Chiral two-photon Rabi model with a Kerr term and a cross-Kerr term: sixth level of a sector

A doublet (σz = ±1, σ₊ = σ₋† = |↑⟩⟨↓|) couples to untruncated oscillators a and b. In units of a's quantum,
H = a†a + b†b + 0.25σz + 0.02a†²a² + 0.25a†a b†b + 0.6(a²σ₊ + a†²σ₋) + 0.6(b†²σ₊ + b²σ₋).
Enclose the sixth-lowest eigenvalue E among the states that H connects to |0,0,↓⟩ (no quanta in a, none in b).

Bounds are rounded outwards (lower ones down, upper ones up). Gaps come from the printed numbers.

a²σ₊ annihilates |0,0,↓⟩, and b†²σ₊ and a†²σ₋ alternately generate |0,0,↓⟩, |0,2,↑⟩, |2,2,↓⟩, |2,4,↑⟩, |4,4,↓⟩, …. In this chain d(n) = ⟨n|H|n⟩ and β(n) = ⟨n−1|H|n⟩², counting sites from 0.
|2j,2j,↓⟩: d(2j) = 2j + 2j − 0.25 + 0.02(2j)(2j−1) + 0.25(2j)² = 1.08j² + 3.96j − 0.25, β(2j) = 0.36(2j)(2j−1).
|2j,2j+2,↑⟩: d(2j+1) = 2j + (2j+2) + 0.25 + 0.02(2j)(2j−1) + 0.25(2j)(2j+2) = 1.08j² + 4.96j + 2.25, β(2j+1) = 0.36(2j+2)(2j+1).
Thus d = −0.25, 2.25, 4.79, 8.29, 11.99, 16.49, 21.35, 26.85, … and β = 0, 0.72, 0.72, 4.32, 4.32, 10.8, 10.8, 20.16, ….

For any weight q > 0, a link can lower the energy by at most qψ(n)² + (β/q)ψ(n−1)², by a completed square. So H ≥ diag R, with R(n) = d(n) − q(n) − β(n+1)/q(n+1) and q(0) = 0. For the tail, q(2j) = 2j and q(2j+1) = 2j+2 give
R(2j) = 1.08j² + 3.96j − 0.25 − 2j − 0.36(2j+1) = 1.08j² + 1.24j − 0.61,
R(2j+1) = 1.08j² + 4.96j + 2.25 − (2j+2) − 0.36(2j+1) = 1.08j² + 2.24j − 0.11.
Beyond site 10, R(n) ≥ R(11) = 38.09 ≥ x = 16.093, so there the pivots of H − x, eliminated inwards by p(n) = d(n) − x − β(n+1)/p(n+1), are at least q(n). From q(11) = 12, rounding down:
p(10): 30.457 − 47.52/12 → 26.497
p(9): 23.277 − 32.4/26.497 → 22.054
p(8): 16.777 − 32.4/22.054 → 15.307
p(7): 10.757 − 20.16/15.307 → 9.439
p(6): 5.257 − 20.16/9.439 → 3.121
p(5): 0.397 − 10.8/3.121 → −3.064
p(4): −4.103 + 10.8/3.064 → −0.579
p(3): −7.803 + 4.32/0.579 → −0.342
p(2): −11.303 + 4.32/0.342 → 1.328
p(1): −13.843 − 0.72/1.328 → −14.386
p(0): −16.343 + 0.72/14.386 → −16.293
With five negative pivots, Sylvester's law of inertia allows at most five levels below x, so E ≥ 16.093.

Cutting the chain after site 10 can only raise each level (Ritz). At x = 16.096, rounding up:
p(10): 30.454 → 30.454
p(9): 23.274 − 32.4/30.454 → 22.211
p(8): 16.774 − 32.4/22.211 → 15.316
p(7): 10.754 − 20.16/15.316 → 9.438
p(6): 5.254 − 20.16/9.438 → 3.118
p(5): 0.394 − 10.8/3.118 → −3.069
p(4): −4.106 + 10.8/3.069 → −0.586
p(3): −7.806 + 4.32/0.586 → −0.433
p(2): −11.306 + 4.32/0.433 → −1.329
p(1): −13.846 + 0.72/1.329 → −13.304
p(0): −16.346 + 0.72/13.304 → −16.291
Six are negative, so E < 16.096.

Likewise, with more digits and enough sites to converge, for levels 1 to 7:
level | uncoupled | lower | upper
1 | −0.25 | −0.5244 | −0.5243
2 | 2.25 | 2.1620 | 2.1621
3 | 4.79 | 4.0434 | 4.0435
4 | 8.29 | 8.0046 | 8.0047
5 | 11.99 | 11.2253 | 11.2254
6 | 16.49 | 16.0944 | 16.0945
7 | 21.35 | 20.5827 | 20.5828
Levels 2 and 3 stay at least 1.88 apart.

Levels 5 to 7 have the mean spacing D ≈ 4.68. Each row is a separate certificate, whose pivots keep more digits than the worked ones.
last site kept | lower (pivots) | upper (chain cut there) | gap/D | time
5 | 12.83 (tail) | 18.33 | 1.2 | 4 ms
6 | 15.94 | 16.73 | 0.17 | 4 ms
7 | 15.98 | 16.19 | 0.045 | 4 ms
9 | 16.0934 | 16.0949 | 3.2e-4 | 5 ms
10 | 16.094380 | 16.094449 | 1.5e-5 | 4 ms
12 | 16.094428684 | 16.094428750 | 1.4e-8 | 4 ms
(tail): set by the least R further out.

The uncertified eigenvector's largest weights are 33% on |6,6,↓⟩, 30% on |4,6,↑⟩ and 26% on |4,4,↓⟩, with ⟨a†a⟩ ≈ 4.80, ⟨b†b⟩ ≈ 5.60 and ⟨σz⟩ ≈ −0.206.